Rotational levels of ¹⁰⁷Ag¹⁶O up to J = 80

For the ²Σ⁺ state of ¹⁰⁷Ag¹⁶O, with electron spin ignored, let ρ = r/(1.95 Å) > 0 be the scaled bond length and z = 1 − 1/ρ. At rotational quantum number J, in cm⁻¹,

H_J = 0.3186(−d²/dρ² + J(J + 1)/ρ²) + V, V = 194200z² − 239000z³ + 78000z⁴ − 433000z⁵ + 3600000z⁶.

The constant B = 0.3186 belongs to the reduced mass 13.913 u. V was fitted to CCSD(T)/def2-TZVPP energies from 1.70 to 2.36 Å (rms error 2 cm⁻¹ about its unrounded minimum) and made to keep a single well outside that range; the rounded numbers define H_J.

Bound the lowest eigenvalue E(J) for J ≤ 80, and the rotational constant B₀ = 0.3186⟨1/ρ²⟩ of the J = 0 state. All claims are about this model, not about experiment.

Bounds, including the coefficients of linear ones, the range of B₀'s percentage change and any figure marked "at least", are rounded outwards (lower ones down, upper ones up). Gaps and percentages come from the printed numbers.

By Sturm's theorem V ≥ 146280(z − 0.00031)² − 0.06 for all z < 1. The right side is Kratzer's potential, 146280/ρ² − 292469.3/ρ + 146189.3. Its 1/ρ² term joins the centrifugal one, leaving a Coulomb problem at any J. With g = 146280/0.3186 = 459133.710 and n = ½ + √(g + (J + ½)²),

E(J) ≥ 146280·0.99969²·(1 − g/n²) − 0.06.

At J = 0, n = 678.094244 and E ≥ 215.5; at J = 80, n = 682.859114 and E ≥ 2245.5. The curve 145000z², also under V and with its own g = 455116.133, gives a lower bound β on the next level when n is raised by 1.

Trial functions ρ^p exp(−bρ) have rational moments. For J = 0 take p = 781.9 and b = 780, so that (1563.8 − k)⟨zᵏ⁺¹⟩ = (3.8 − 2k)⟨zᵏ⟩ + k⟨zᵏ⁻¹⟩ and ⟨z⟩ = 0.00243, ⟨z²⟩ = 0.000642676, ⟨z³⟩ = 3.03×10⁻⁶, ⟨z⁴⟩ = 1.23×10⁻⁶, ⟨z⁵⟩ = 4.45×10⁻⁹ and ⟨z⁶⟩ = 3.93×10⁻⁹. The kinetic energy is 0.3186·780²/1562.8 = 124.031 and ⟨V⟩ = 124.808 − 0.724 + 0.096 − 0.002 + 0.014. The sum ε, rounded up below, is an upper bound, and with the variance σ² Temple's lower bound is ε − σ²/(β − ε).

J | Kratzer's bound | p | b | ε | σ² | β | Temple's bound
0 | 215.5 | 781.9 | 780 | 248.23 | 92.6 | 642.7 | 247.98
20 | 348.8 | 780.5 | 778 | 381.37 | 92.6 | 775.5 | 381.13
40 | 734.7 | 778 | 774 | 767.08 | 91.8 | 1159.9 | 766.84
60 | 1369.1 | 774.6 | 768 | 1402.29 | 89.9 | 1791.8 | 1402.05
80 | 2245.5 | 770.2 | 760 | 2281.91 | 87.4 | 2664.8 | 2281.67

At J = 80 the gap between the bounds, relative to the rotational energy 2034, is 1.8% with Kratzer's curve (200 ms) and 0.012% with Temple's (60 ms, given β). Mixing in the powers ρ^(p−2) to ρ^(p+2) gives [2281.84514, 2281.84531], or 8.4×10⁻⁶% (3 ms, given β, p and b), and with ρ^(p−4) to ρ^(p+4) the gap is 4.9×10⁻⁸% (8 ms). Those nine functions give 248.161215 ≤ E(0) ≤ 248.161217, 381.306508 ≤ E(20) ≤ 381.306510, 767.016496 ≤ E(40) ≤ 767.016497, 1402.226456 ≤ E(60) ≤ 1402.226458 and 2281.845288 ≤ E(80) ≤ 2281.845289.

H_J is linear in λ = J(J + 1), so E is a minimum of linear functions and concave in λ. It lies above the chord from λ = 0 to 6480, and below the line given by the J = 0 trial function, whose ⟨1/ρ²⟩ is 1560²/(1563.8·1562.8). For all 81 values of J at once,

248.161 + 0.31384λ ≤ E(J) ≤ 248.23 + 0.317257λ.

At J = 40 (λ = 1640) this reads 762.8586 ≤ E ≤ 768.53148. The chord loses 4.2 there, against 32 for Kratzer's curve.

B₀ is the slope at λ = 0, so it lies between the slopes of the chords on either side. The operator is just as well defined for the unphysical λ = ±¼. Thirteen functions give E ≥ 248.081908013 at λ = −¼, E ≤ 248.161216022 at 0 and E ≥ 248.240523964 at ¼, so 0.31723176 ≤ B₀ ≤ 0.31723204. Zero-point motion thus changes the rotational constant of ¹⁰⁷Ag¹⁶O by −0.4295% to −0.4293%. Dunham's first-order estimate, with ω = 2√(0.3186·194200) and a₁ = −239000/194200 − 2, is B + 3B²(1 + a₁)/ω = 0.31723455, too high by at least 2.5×10⁻⁶.

Concavity also makes the rigid rotor E(0) + B₀λ an upper bound. Its certified excess, beside the usual centrifugal estimate (0.3186²/194200)λ², is:

J | excess | estimate
20 | [0.09204, 0.09217] | 0.0922021
40 | [1.40480, 1.40527] | 1.405821
60 | [7.0029, 7.0041] | 7.00172
80 | [21.9777, 21.9796] | 21.9479

At J = 80 the estimate is too low by at least 0.029.

Gaps and ratios use the printed bounds unless stated. Intermediate decimals and uncertified values are each rounded from full precision.